Bazley's bounds for two anyons with statistics parameter 2/3 in a trap, with van der Waals repulsion

Two anyons in a plane gain the phase exp(iπα), α = 2/3, on exchange, and their wavefunction vanishes at contact. They have H = ½(p₁² + p₂² + r₁² + r₂²) + V in oscillator units, with V = 80/r⁶ at distance r. E is the lowest level with relative angular momentum −2 + α and an unexcited centre of mass.

Bounds are rounded outwards (lower ones down, upper ones up). Gaps come from the printed numbers.

Write the state as f(r) times the free r^(4/3) exp(−r²/4). On f, H = 10/3 + K + V, and means ⟨…⟩ have the weight r^(11/3) exp(−r²/2). Here Krᵏ = k rᵏ − k(k + 8/3) rᵏ⁻², so Kr² = −28/3 + 2r². ⟨Krᵏ⟩ = 0 gives ⟨r²⟩ = 14/3, ⟨r⁴⟩ = 280/9, ⟨r⁶⟩ = 7280/27, ⟨r⁸⟩ = 232960/81 and ⟨r¹⁰⟩ = 8852480/243.

K has eigenfunctions f₀ = 1 and f₁ = 1 − (3/14)r², at 0 and 2, and ⟨f₁²⟩ = ⟨1 − (3/7)r² + (9/196)r⁴⟩ = 1 − 2 + 10/7 = 3/7. If P projects on the first n, Schwarz's inequality gives Bazley's V ≥ P(PV⁻¹P)⁻¹P. K plus this smaller operator is an n × n matrix with all other levels untouched, so its levels are lower bounds. V⁻¹ = r⁶/80 needs
⟨f₀|r⁶|f₀⟩ = ⟨r⁶⟩ = 7280/27
⟨f₀|r⁶|f₁⟩ = ⟨r⁶ − (3/14)r⁸⟩ = 7280/27 − 16640/27 = −1040/3
⟨f₁|r⁶|f₁⟩ = ⟨r⁶ − (3/7)r⁸ + (9/196)r¹⁰⟩ = 7280/27 − 33280/27 + 316160/189 = 44720/63.
Normalized, V⁻¹ ≈ [[3.370, −6.619], [−6.619, 20.70]], which is inverted before rounding.
n = 1 gives the level 80/(7280/27) ≈ 0.297 < 2, so E − 10/3 ≥ 0.296.
For n = 2, inverting and adding K gives [[0.7974, 0.2549], [0.2549, 2.1298]], with lowest eigenvalue 1.4636 − √(0.6662² + 0.2549²) ≈ 0.750 < 4, so E − 10/3 ≥ 0.750.

Against the weight's r^(11/3), ⟨r⁻⁶⟩ diverges, so first-order theory gives no upper bound. Here are the bounds on E − 10/3, with gaps relative to V's shift of this level, about 1.18.
n | lower | below the final upper bound
1 | 0.296 | 75%
2 | 0.750 | 36%
4 | 1.136 | 3.5%
8 | 1.157 | 1.7%
16 | 1.1750 | 0.21%
32 | 1.17715 | 0.024%
Inner projections and Rayleigh–Ritz on 24 powers of r, odd ones included and the trial ones starting at r (0.24 s), give 1.177425 ≤ E − 10/3 ≤ 1.177438. Altogether 4.510758 ≤ E ≤ 4.510772.